Two qubits with antisymmetric exchange, and two modes with transverse and longitudinal coupling

With Pauli matrices X, Y, Z and untruncated oscillators a and b, in units of a's quantum,
H = 0.5(Z₁ + Z₂) + 0.5(X₁Z₂ − Z₁X₂) + a†a + 0.5b†b + 0.3X₁(a + a†) + 0.4(Z₁ + Z₂)(b + b†).
Bound the ground energy E from below, by sums of squares and by constraints on the ground state's moments.

Bounds are rounded outwards (lower ones down, upper ones up). Gaps and percentages come from the printed numbers, unless stated otherwise.

H is real. A Ritz state with up to 16 quanta gives E ≤ −2.45202798, which is S ≈ 1.04 below the uncoupled level at −1.414. Dropping the squares A†A with A = 0.3X₁ + a and 0.5A†A with A = 0.8(Z₁ + Z₂) + b leaves −0.73 + 0.5(Z₁ + Z₂) + 0.5(X₁Z₂ − Z₁X₂) − 0.64Z₁Z₂, so E ≥ −2.5899, a gap of 0.13 S.

Any other squares A†A may be dropped too, if what remains acts on the qubits alone. Letting A combine a, a†, b, b† and qubit operators of the same symmetry gives −2.4611, closing 93% of that gap. Further terms in A, the best pair first, with the runners-up in brackets:
X₁Z₂b and X₁Z₂b†: −2.4558, 97% closed (in their place, the pair with iY₁a would reach about −2.4560 and that with iY₁b −2.4560).
iY₁b and iY₁b†: −2.45274, 99% closed (in their place, the pair with Z₂b would reach about −2.45382 and that with X₁b −2.45386).
X₁b and X₁b†: −2.45225, 99.8% closed (in their place, the pair with iY₁Z₂b would reach about −2.45231 and that with Z₂b −2.45235).

Allowing every A that is linear in the oscillators is the same as minimizing ⟨H⟩ over moments of degree 2 with all ⟨A†A⟩ ≥ 0, and gives −2.4520304. An eigenstate also has ⟨[H, O]⟩ = 0, which that optimum violates. Of the most violated cases, these four gain most, with shares from unrounded bounds:
[H, Z₂a²] = −0.6X₁Z₂a − 2Z₂a² + iZ₁Y₂a² has the mean −5.3e-4. Imposed alone, it closes 2.6% of what is left.
[H, Z₁X₂b] = −0.4X₂ + 0.4iZ₁Y₂ − 0.5Z₁X₂b + iZ₁Y₂b − 0.6i(Y₁X₂ab + Y₁X₂a†b) + 0.8i(Z₁Y₂b² + Z₁Y₂b†b) has the mean −4.1e-4. Imposed alone, it closes 1.9% of what is left.
[H, Y₁Y₂b] = −0.4i(X₁Y₂ + Y₁X₂) − i(X₁Y₂b + Y₁X₂b) − 0.5Y₁Y₂b + 0.6i(Z₁Y₂ab + Z₁Y₂a†b) − 0.8i(X₁Y₂b² + X₁Y₂b†b + Y₁X₂b² + Y₁X₂b†b) has the mean −4.8e-4. Imposed alone, it closes 1.4% of what is left.
[H, Z₂b²] = −0.8b − 0.8Z₁Z₂b − Z₂b² + iZ₁Y₂b² has the mean −4.7e-4. Imposed alone, it closes 1.1% of what is left.
A ground state has ⟨O†[H, O]⟩ ≥ 0 as well, since O cannot lower its energy. The cases that limit the fourth moments are
O = a²: ⟨0.6X₁a†²a + 2a†²a²⟩ ≤ 0.
O = ab: ⟨0.4(Z₁a†b†a + Z₂a†b†a) + 0.3X₁a†b†b + 1.5a†b†ab⟩ ≤ 0.
O = b²: ⟨0.8(Z₁b†²b + Z₂b†²b) + b†²b²⟩ ≤ 0.

In the table O runs over the products whose commutator fits the degree, and ⟨Oᵢ†[H, Oⱼ]⟩ is a positive matrix.
constraints | moments | lower bound | gap/S | time
degree 2: squares | 125 | −2.4520304 | 2.3e-6 | 30 ms
and [H, O] | 125 | −2.45202847 | 4.7e-7 | 40 ms
and O†[H, O] | 125 | −2.45202847 | 4.7e-7 | 0.1 s
degree 4: squares alone | 571 | −2.4520304 | 2.3e-6 | 0.5 s
and O†[H, O] for O = a², ab, b² | 571 | −2.45202812 | 1.3e-7 | 0.6 s
and [H, O] | 571 | −2.45202804 | 5.8e-8 | 0.9 s
and O†[H, O] | 571 | −2.45202800 | 1.9e-8 | 4 s
Squares of degree 4 alone gain nothing, as their quartic terms cannot cancel. The solver's residuals are bounded with the ground state's ‖aᵏψ‖ ≤ 0.3ᵏ and ‖bᵏψ‖ ≤ 1.6ᵏ, which follow from taking those powers for O. Maximizing ⟨H⟩ under the last row's constraints gives E ≤ −2.4520279 with no trial state.

With ⟨H⟩ held below the Ritz bound, the sixth row encloses these moments of the equal mixture of ground states:
moment | first row's optimum (uncertified) | proved
⟨Z₁⟩ | −0.939 | [−0.9395, −0.9394]
⟨Z₂⟩ | −0.955 | [−0.9553, −0.9552]
⟨X₁Z₂⟩ | −0.311 | [−0.3111, −0.3110]
⟨Z₁X₂⟩ | 0.288 | [0.2876, 0.2877]
⟨X₁a⟩ | −0.087 | [−0.0871, −0.0870]
⟨Z₁b⟩ | −1.437 | [−1.4369, −1.4368]
⟨Z₂b⟩ | −1.458 | [−1.4578, −1.4577]
⟨a²⟩ | 0.026 | [0.0261, 0.0262]
⟨a†a⟩ | 0.012 | [0.0123, 0.0124]